The Hartree–Fock weight in OHCHCHBH₂, from energy moments

C₂H₅BO is the planar all-trans zigzag OH–CH–CH–BH₂, numbered 1 to 4 in that order. Its chain bonds lie in the yz plane at ±30° to +y, with the even atoms towards +z, and all its angles are 120°, with the zigzag continued by the H on O1. It has O1–C2 = 1.33, C2–C3 = 1.36, C3–B4 = 1.52, O–H = 0.97, C–H = 1.09 and B–H = 1.19 Å. Ĥ is the Coulomb Hamiltonian of 4 π electrons (26 more are frozen) in 4 orbitals: π₁² π₂² of Hartree–Fock (RHF) in cc-pVDZ, and the 2 virtual π combinations closest to the STO-3G space. Its rounded integrals define a finite-basis problem, not the continuum one. Energies are in mEh, with totals counted from E(RHF) = −178.169 Eh. The Fock levels are π₁ −596 (78% on O1), π₂ −349 (53% on C3), π₃ 182 (53% on B4) and π₄ 379 (40% on C3). Percentages are uncertified weights of orbitals on atoms and, below, of vectors in excitations i → a of the RHF determinant (only the largest are listed).

ψ is the lowest of 20 ¹A′ states (in Cs), with energy E₀. Bound w = |⟨Φ|ψ⟩|², for the RHF determinant Φ, from its Lanczos coefficients a_k (diagonal) and b_k, which encode its energy moments, and a sharp floor under the second level. Bounds are rounded outwards. Widths are taken from the printed bounds; other table entries, intermediate steps and diagnostics use unrounded values.

As exceptions, (V/D)², the share of the variance and the share of the slack come from the printed numbers.

The second ¹A′ level (91% π₂ → π₃), rounded down, is β = 288. A verified Cholesky factorization of Ĥ − β plus a rank-one term proves that only ψ lies below it (this step needs the whole matrix, and is not timed below). So w is Φ's whole weight below 288. These are the heaviest excitations in ψ, each with the norm V and mean energy D of its part of ĤΦ, and the first-order weight (V/D)² (all uncertified):
excitation | coupling V | energy D | (V/D)² | weight in ψ
π₂² → π₃² | 70 | 673 | 0.011 | 0.010
π₂² → π₃ π₄ | 49 | 900 | 0.0030 | 0.0066
π₂² → π₄² | 77 | 928 | 0.0069 | 0.0061
π₁ π₂ → π₃ π₄ | 22 | 1217 | 0.00033 | 0.0011
π₁ π₂ → π₃² | 20 | 994 | 0.00040 | 0.0010

Their V² make up 78% of the variance, b₁² = 134.35². With a₁ = 0, Cantelli's inequality gives w ≥ 288²/(288² + 134.35²) ≈ 0.821. Next, a₂ = 906.94, so the Ritz values are 453.47 ∓ √(453.47² + 134.35²) = −19.48 and 926.42. As E₀ is below the first, averaging (Ĥ − 926.42)² in Φ gives w ≤ (134.35² + 926.42²)/945.90² ≈ 0.980 (Gauss). For the other side, the pivots of the Lanczos matrix minus β start from d₁ = −288, with d₂ = 906.94 − 288 + 134.35²/288 = 681.6. Closing the chain with a* = β + b₂²/d₂ = 288 + 316.57²/681.6 = 435.0 makes β an eigenvalue, with the levels −25.3, 288 and 1079.2 (Gauss–Radau) and the lowest eigenvector (1, −0.1880, 0.1293). No spectrum with these moments has less weight below β (Chebyshev–Markov–Stieltjes), so w ≥ 1/(1 + 0.1880² + 0.1293²) ≈ 0.950.

Repeating this for 8 steps (0.4 ms to find a_k and b_k), the lowest levels also enclose E₀ (Lehmann, Ritz). The last column uses the uncertified w = 0.97192:
k | a_k | b_k | d_k | a* | E₀ ≥ | E₀ ≤ | w ≥ | w ≤ | width/(1 − w)
1 | 0 | 134 | −288 | 225 | −62.7 | 0 | 0.821 | 1 | 6.4
2 | 907 | 317 | 682 | 435 | −25.3 | −19.4 | 0.950 | 0.980 | 1.1
3 | 1311 | 470 | 876 | 540 | −21.96 | −21.16 | 0.9691 | 0.9745 | 0.19
4 | 1199 | 650 | 659 | 929 | −21.67 | −21.45 | 0.9711 | 0.9731 | 0.071
5 | 1601 | 745 | 672 | 1113 | −21.615 | −21.549 | 0.97166 | 0.97235 | 0.025
6 | 1969 | 791 | 856 | 1020 | −21.597 | −21.578 | 0.97185 | 0.97209 | 0.0085
7 | 1701 | 762 | 681 | 1141 | −21.5926 | −21.5870 | 0.971903 | 0.971982 | 0.0028
8 | 1692 | 709 | 551 | 1201 | −21.5917 | −21.5901 | 0.971915 | 0.971940 | 0.00089

At k = 3, 52% of the slack is in the lower bound, whose spectrum puts 0.0099 at 288. The true second level has 0.0024, and the heaviest excited levels have 0.0027 at 445 (75% π₂ → π₄), 0.0031 at 630 (55% π₂² → π₃²) and 0.014 at 810 (45% π₂² → π₄²), uncertified. Lowering β to 133 or 40 would leave w ≥ 0.958 or 0.897. Knowing E₀ = −21.59 would give Eckart's w ≥ 288/309.59 ≈ 0.930, and Gordon's w ≤ 1/(1 + (21.59/134.35)²) ≈ 0.975, and then [0.9685, 0.9728] at k = 2, [0.97152, 0.97214] at k = 3 and [0.97182, 0.97198] at k = 4.

Varying O1–C2, with new orbitals each time:
O1–C2 | b₁ | a₂ | b₂ | β | w ≥ (Cantelli) | w at k = 2 | w later | heaviest excitation
1.20 Å | 136 | 1039 | 354 | 282 | 0.812 | [0.954, 0.984] | [0.9746, 0.9794] at k = 3 | 0.77% π₂² → π₃²
1.33 Å | 134 | 907 | 317 | 288 | 0.821 | [0.950, 0.980] | [0.9711, 0.9731] at k = 4 | 1.0% π₂² → π₃²
1.50 Å | 135 | 803 | 262 | 300 | 0.832 | [0.949, 0.975] | [0.9642, 0.9692] at k = 3 | 1.2% π₂² → π₃²
1.60 Å | 135 | 769 | 236 | 306 | 0.836 | [0.950, 0.972] | [0.9624, 0.9670] at k = 3 | 1.3% π₂² → π₃²

So w falls at each step up to 1.50 Å.